Building Bazley's bound for ¹Σg⁺, ³Σu⁺ and ¹Σu⁺ in BeH₆⁸⁺ (line, R = 1.5 bohr)

Two electrons move in the continuum around fixed nuclei: H(1), H(2), H(3), Be, H(4), H(5) and H(6) lie on a line in that order, with spacing R, where R = 1.5. In atomic units Ĥ = h₁ + h₂ + 1/r₁₂, with h = −∇²/2 − 1/r_H(1) − 1/r_H(2) − 1/r_H(3) − 4/r_Be − 1/r_H(4) − 1/r_H(5) − 1/r_H(6). Energies omit the nuclear repulsion, 4·1/1.5 + 2·4/1.5 + 3·1/3 + 2·4/3 + 2·1/4.5 + 2·4/4.5 + 3·1/6 + 2·1/7.5 + 1/9 ≈ 14.767. The point group is D∞h, of whose rotations about the z axis only multiples of 45° are used to sort the states. In each of the sectors ¹Σg⁺ (totally symmetric), ³Σu⁺ (transforming like z) and ¹Σu⁺, the levels are E₀ ≤ E₁ ≤ …, with each multiplet counted once. Which configurations carry the lower bound on E₀?

Bounds are rounded outwards (lower ones down, upper ones up). Gaps and percentages come from the printed numbers.

The states of h below −1.84 are counted by the eigenvalues above 1 of its Birman–Schwinger kernel. Expanding that in 3542 Sturmians, with a bound on the rest, shows that eigenvalue number 33 is at most 0.996, so there are only 32: 7×σg + 5×σu + 4×πu + 2×πg + 2×δg + δu + φu. Gaussian orbitals |i⟩ approximate those, and 3×σu + πg + 4×σg + 2×πu + δg more, marked °, allow for correlation. Bounds on their residuals prove h ≥ Σ eᵢ|i⟩⟨i| − 1.84(1 − P), where P projects on all 47. These are the main ones used below, with their radius about the centre of charge, their mean inverse distance from each kind of centre (which shows where they sit) and their e:

orbital | √⟨r²⟩ | ⟨1/r_H(1)⟩ | ⟨1/r_H(2)⟩ | ⟨1/r_H(3)⟩ | ⟨1/r_Be⟩ | e
1σg | 0.432 | 0.22 | 0.33 | 0.67 | 4.01 | −10.480
1σu | 1.40 | 0.24 | 0.39 | 0.89 | 0.94 | −4.849
2σg | 1.61 | 0.24 | 0.40 | 0.84 | 0.96 | −4.592
3σg | 2.5 | 0.31 | 0.58 | 0.55 | 0.65 | −3.587
2σu | 2.8 | 0.35 | 0.68 | 0.53 | 0.52 | −3.552
3σu | 3.5 | 0.51 | 0.46 | 0.47 | 0.51 | −2.757
5σg | 3.4 | 0.40 | 0.35 | 0.39 | 0.52 | −2.566
4σu | 2.9 | 0.24 | 0.35 | 0.48 | 0.41 | −2.427
5σu | 4.0 | 0.47 | 0.46 | 0.47 | 0.46 | −2.020
6σu° | 2.4 | 0.28 | 0.66 | 0.93 | 0.63 | −1.688
8σg° | 2.0 | 0.25 | 0.39 | 0.87 | 2.15 | −1.489
10σg° | 2.5 | 0.27 | 0.74 | 0.67 | 1.39 | −0.573
8σu° | 2.1 | 0.26 | 0.38 | 0.70 | 1.73 | −0.381
11σg° | 1.9 | 0.27 | 0.64 | 1.12 | 1.45 | 0.179

Without repulsion a configuration has its bare energy, the sum of its e. A state with an electron outside P is only known to lie above −10.480 − 1.84 = −12.320, a ceiling on every bound from these orbitals. Bazley's projection restores part of the repulsion: by Cauchy–Schwarz, 1/r₁₂ is at least the operator that is (Q r₁₂ Q)⁻¹ on a set Q of configurations and 0 elsewhere, so that replacement lowers every level. A bound is set either by an eigenvalue of the matrix inside Q or by something left outside. Q starts from the lowest configuration. Each later step adds the lowest one outside if that holds the bound down, and otherwise the one that gains most at that step. The first few give a certificate: with their bare energies D on a diagonal and a rounded matrix M ≥ Q r₁₂ Q, completing squares in D + M⁻¹ − x leaves as many negative ones as there are eigenvalues below x. That is done with the exact M⁻¹ and shown rounded, without terms under 0.0005, and rounding M and x can leave it a little below the table's row for the same configurations. The conclusions use each table's last row, and not these short certificates.

¹Σg⁺ has 11·12/2 (σg⊗σg) + 8·9/2 (σu⊗σu) + 6·7/2 (πu⊗πu) + 3·4/2 (πg⊗πg) + 3·4/2 (δg⊗δg) + 1·2/2 (δu⊗δu) + 1·2/2 (φu⊗φu) = 137 configurations. From above, 128 correlated Gaussians give −18.5479, which leaves 2.4121 to recover from bare (1σg)².

added to Q | its bare energy | bound set by | E₀ ≥ | recovered
(1σg)² | −10.480 − 10.480 = −20.960 | Q's matrix | −19.127 | 76.0%
1σg 2σg | −10.480 − 4.592 = −15.072 | Q's matrix | −19.084 | 77.8%
1σg 8σg° | −10.480 − 1.489 = −11.969 | Q's matrix | −19.063 | 78.6%
1σg 3σg | −10.480 − 3.587 = −14.067 | Q's matrix | −19.039 | 79.6%
1σg 5σg | −10.480 − 2.566 = −13.046 | Q's matrix | −19.009 | 80.9%
1σg 10σg° | −10.480 − 0.573 = −11.053 | Q's matrix | −18.977 | 82.2%
1σg 11σg° | −10.480 + 0.179 = −10.301 | Q's matrix | −18.950 | 83.3%
all 137 |  | Q's matrix | −18.823 | 88.6%

For the first three, with x = −19.066:

rows of M | rows of M⁻¹, to four decimals | diagonal of D + M⁻¹ − x
0.546  −0.149  −0.088 | 1.9051  0.1978  0.1216 | 0.0111
−0.149  1.544  −0.177 | 0.1978  0.6762  0.0823 | 4.6702
−0.088  −0.177  1.666 | 0.1216  0.0823  0.6154 | 7.7124

The quadratic form is about 7.712(v₃ + 0.016v₁ + 0.011v₂)² + 4.669(v₂ + 0.042v₁)² + 0.0009v₁². Outside Q nothing is below 1σg 3σg at −14.067, so E₀ ≥ −19.066, against the table's −19.063.

³Σu⁺ has 11·8 (σg⊗σu) + 6·3 (πu⊗πg) + 3·1 (δg⊗δu) = 109 configurations. From above, 128 correlated Gaussians give −14.4894, which leaves 0.8396 to recover from bare 1σg 1σu.

added to Q | its bare energy | bound set by | E₀ ≥ | recovered
1σg 1σu | −10.480 − 4.849 = −15.329 | Q's matrix | −14.607 | 86.0%
1σg 2σu | −10.480 − 3.552 = −14.032 | Q's matrix | −14.587 | 88.4%
1σg 3σu | −10.480 − 2.757 = −13.237 | Q's matrix | −14.576 | 89.7%
1σu 2σg | −4.849 − 4.592 = −9.441 | Q's matrix | −14.571 | 90.3%
1σg 5σu | −10.480 − 2.020 = −12.500 | Q's matrix | −14.566 | 90.9%
1σg 8σu° | −10.480 − 0.381 = −10.861 | Q's matrix | −14.561 | 91.5%
2σg 8σu° | −4.592 − 0.381 = −4.973 | Q's matrix | −14.558 | 91.8%
all 109 |  | Q's matrix | −14.532 | 94.9%

For the first three, with x = −14.578:

rows of M | rows of M⁻¹, to four decimals | diagonal of D + M⁻¹ − x
1.385  −0.405  −0.200 | 0.7763  0.1437  0.0846 | 0.0253
−0.405  2.669  −0.818 | 0.1437  0.4329  0.1187 | 0.9789
−0.200  −0.818  3.224 | 0.0846  0.1187  0.3456 | 1.6866

The quadratic form is about 1.687(v₃ + 0.050v₁ + 0.070v₂)² + 0.971(v₂ + 0.142v₁)² + 0.0015v₁². Outside Q nothing is below 1σg 4σu at −12.907, so E₀ ≥ −14.578, against the table's −14.576.

¹Σu⁺ has 11·8 (σg⊗σu) + 6·3 (πu⊗πg) + 3·1 (δg⊗δu) = 109 configurations. From above, 128 correlated Gaussians give −14.4296, which leaves 0.8994 to recover from bare 1σg 1σu.

added to Q | its bare energy | bound set by | E₀ ≥ | recovered
1σg 1σu | −10.480 − 4.849 = −15.329 | Q's matrix | −14.573 | 84.1%
1σg 2σu | −10.480 − 3.552 = −14.032 | Q's matrix | −14.548 | 86.8%
1σg 3σu | −10.480 − 2.757 = −13.237 | Q's matrix | −14.533 | 88.5%
1σg 5σu | −10.480 − 2.020 = −12.500 | Q's matrix | −14.524 | 89.5%
1σg 8σu° | −10.480 − 0.381 = −10.861 | Q's matrix | −14.508 | 91.3%
1σg 6σu° | −10.480 − 1.688 = −12.168 | Q's matrix | −14.503 | 91.8%
1σg 4σu | −10.480 − 2.427 = −12.907 | Q's matrix | −14.501 | 92.1%
all 109 |  | Q's matrix | −14.481 | 94.3%

For the first three, with x = −14.534:

rows of M | rows of M⁻¹, to four decimals | diagonal of D + M⁻¹ − x
1.323  −0.439  −0.233 | 0.8310  0.1707  0.1049 | 0.0360
−0.439  2.651  −0.837 | 0.1707  0.4462  0.1289 | 0.9482
−0.233  −0.837  3.207 | 0.1049  0.1289  0.3531 | 1.6501

The quadratic form is about 1.650(v₃ + 0.064v₁ + 0.078v₂)² + 0.938(v₂ + 0.173v₁)² + 0.0012v₁². Outside Q nothing is below 1σg 4σu at −12.907, so E₀ ≥ −14.534, against the table's −14.533.

Taking out of the full Q every configuration with an orbital of one symmetry lowers the bounds by:

orbitals | ¹Σg⁺ | ³Σu⁺ | ¹Σu⁺
σg | 2.137 (to bare (1σg)²) | 0.797 (to bare 1σg 1σu) | 0.848 (to bare 1σg 1σu)
σu | 0.026 | 0.797 (to bare 1σg 1σu) | 0.848 (to bare 1σg 1σu)
πu | 0.052 | 0.007 | 0.009
πg | 0.001 | 0.007 | 0.009
δg | 0.001 | under 0.001 | under 0.001
δu | under 0.001 | under 0.001 | under 0.001
φu | under 0.001 | unused | unused

The full bounds took 120 s. In the vector that attains each (uncertified), the slack comes from the projected repulsion and from replacing h by e. Those two parts reach from the unrounded bound up to that vector's own true energy, and so need not add up to the gap to the Gaussians' upper bound. That gap is also given relative to the ionization energy (the ion's ground energy, from a separate trial function, less this level's upper bound: −10.445 + 18.547 = 8.102 for ¹Σg⁺, −10.445 + 14.489 = 4.044 for ³Σu⁺, −10.445 + 14.429 = 3.984 for ¹Σu⁺).

sector | leading weights | true − projected repulsion | ⟨h₁ + h₂⟩ − bare | gap
¹Σg⁺ | (1σg)² 0.989, 1σg 2σg 0.0051, 1σg 3σg 0.0014 | 2.2799 − 2.0571 = 0.2228 | 0.0743 | 0.2751 (3.4%)
³Σu⁺ | 1σg 1σu 0.964, 1σg 2σu 0.030, 1σg 3σu 0.0037 | 0.7479 − 0.7415 = 0.0064 | 0.0382 | 0.0426 (1.1%)
¹Σu⁺ | 1σg 1σu 0.942, 1σg 2σu 0.047, 1σg 3σu 0.0063 | 0.7742 − 0.7607 = 0.0135 | 0.0407 | 0.0514 (1.3%)